Onsager's bound for 33 line charges in an anisotropic harmonic trap

33 classical line charges (or point vortices) move in a plane: 25 of kind A (charge q = 1) and 8 of kind B (charge q = 6). A pair at distance r has the energy −qq′ ln r, and the trap gives each particle q(x² + 4y²)/2. Enclose the lowest energy E₀.

Bounds are rounded outwards (lower ones down, upper ones up). Gaps come from the printed bounds.

Onsager's idea is to smear each charge over a disc of radius a. By Newton's theorem that can only lower the repulsions, and it adds the self-energy q²(1/8 − ½ ln a). The result is a charged fluid, whose energy is convex in its density, so it can't lie below the fluid's equilibrium.

The fluid. A uniform ellipse with charge Q = 73 and semi-axes X, Y has the inner field 2Q(x/X, y/Y)/(X + Y). To cancel the trap it needs X(X + Y) = 146 and Y(X + Y) = 73/2. So (X + Y)² = 365/2, X = 10.8074 and Y = 2.7019. Its energy is Q²[3/8 − ½ ln((X + Y)/2)] = 5329[3/8 − ¼ ln(365/8)] = −3091.4273.

Smearing also raises a particle's trap energy by (5/8)qa². The two costs are least at a² = (2/5)q, when the disc has the fluid's density, and then total q²(3/8 − ½ ln a). The table uses the unrounded a.
kind | a | cost each | cost in all
A | 0.6325 | 0.604073 | 15.1018
B | 1.5492 | 5.620781 | 44.9662
Subtracting 60.0680 gives E₀ ≥ −3151.496.

The best of 300 numerical descents gives −3151.496 ≤ E₀ ≤ −3150.770. Smearing adds 31.30 to each of its second moments Σqx², which the table compares with the fluid's.
axis | fluid's edge | farthest particle | fluid's moment | crystal's | smeared crystal's
x | 10.81 | 10.24 | 2132 | 2100 | 2131
y | 2.70 | 2.24 | 133.2 | 102.0 | 133.3

Overlapping discs account for 9.0% of the gap (uncertified, from unrounded values): 22 AA pairs within 1.26, the closest at 1.00 (2.1%); 24 AB pairs within 2.18, the closest at 1.89 (5.4%) and 8 BB pairs within 3.10, the closest at 2.88 (1.5%). The rest is the smeared crystal's energy above the fluid's. Relative to Σq² = 313, the gap is 0.23%. Other shapes, each at its best size, do no better:
smearing | lower bound | gap
hollow rings | −3166.7 | 5.1%
Gaussian clouds | −3157.54 | 2.2%
discs of one radius, 1.31 | −3166.6 | 5.1%